Ground state of 8 particles with the Coulomb repulsion 1/r on an open cylinder

8 identical classical particles lie on the cylinder ρ = 1, 0 ≤ z ≤ 2 (ρ is the distance from the z axis). Each of the 28 pairs adds v = 1/r, with r the straight-line distance. Enclose the lowest energy E₀ over all configurations.

Bounds, including the cost of any other n, are rounded outwards (lower ones down, upper ones up). Gaps come from the printed bounds.

The tangent in r² at r = 2.14 gives v ≥ 0.70093 − 0.051019r² (rounded outwards). All points lie in a ball of squared radius 2, so Σ_pairs r² ≤ 128, and E₀ ≥ 13.09. A regular 8-gon at ρ = 1 has the distances 0.765, 1.414, 1.848, 2. Unrounded, they give v = 1.3066, 0.70711, 0.54120, 0.50000, so E₀ ≤ 22.44.

The best of 600 numerical descents (point group D4d), with its particles grouped by place on the meridian, and with distances and energies from the unrounded positions:
particles | ρ | z | azimuths φ (°) | nearest r | Σv within
4 | 1 | 0 | 0 90 180 270 | 1.414 | 3.828427
4 | 1 | 2 | 45 135 225 315 | 1.414 | 3.828427
Pairs between rows add 6.673834. The total, verified and rounded up, gives E₀ ≤ 14.330688.

Let K(x, x′) = Σ_m K_m(s, s′) cos m(φ − φ′), s being the place on the meridian. If each K_m is a positive semidefinite form in a few functions of s, then Σ_ij K, with i = j included, is a sum of squares. Subtracting it and sharing the one-body terms among the pairs gives E₀ ≥ 28 min [v − 2K(x, x′) + W(x) + W(x′)] with W = −K(x, x)/7. With functions adapted to the trial configuration above, a semidefinite program picks K at sampled positions, and the minimum is then bounded rigorously on small cells that cover all positions. Its dual, the relaxed optimum, is a pair distribution that no configuration need have. The table gives its (uncertified) particle count and mean z in zones cut midway between the rows above. Gaps are relative to 8a|v′(a)| = 5.67, with a = 1.41 the median nearest distance.
functions for m = 0, 1, … | relaxed optimum | lower bound | gap | seconds
3 2 | 3.99 at ≈0, 4.01 at 2 | 13.877 | 8.0% | 5.9
4 2 2 | 4 at ≈0, 4 at 2 | 14.3126 | 0.32% | 5.6
5 3 3 2 1 | 4 at ≈0, 4 at 2 | 14.330596 | 0.0016% | 6.0

A harmonic costs nothing on a thin ring where its own sum vanishes. On the trial's first row of 4, the unrounded angles give Σ_ij cos m(φ − φ′) = 0, 0, 0, 16 for m = 1 to 4. Most of the best kernel's gap of 9.2×10⁻⁵ is lost in passing from sampled positions to whole cells.

The number n of particles with z < 1 is 4 in the trial and 4 in the best kernel's relaxed optimum. Once n is fixed, pairs with two, one or no particles there can have separate minima. For n = 4 a new kernel gives 6 × 0.516814535 + 16 × 0.50834886 + 6 × 0.516027316 ≥ 14.330632. One more kernel is made for n = 0 to 3 together and one for n = 5 to 8 together (21 s in all), and each n takes the best bound from any kernel, the earlier ones included:
n | E, at least
0 to 1 | 15.515411
2 | 15.266413
3 | 14.788511
4 | 14.330632
5 | 14.780184
6 | 15.262496
7 to 8 | 15.515347
Every ground state thus has n = 4, and any other n costs at least 0.44 more. In all, 14.330632 ≤ E₀ ≤ 14.330688, a gap of 0.00099% against the tangent's 22%.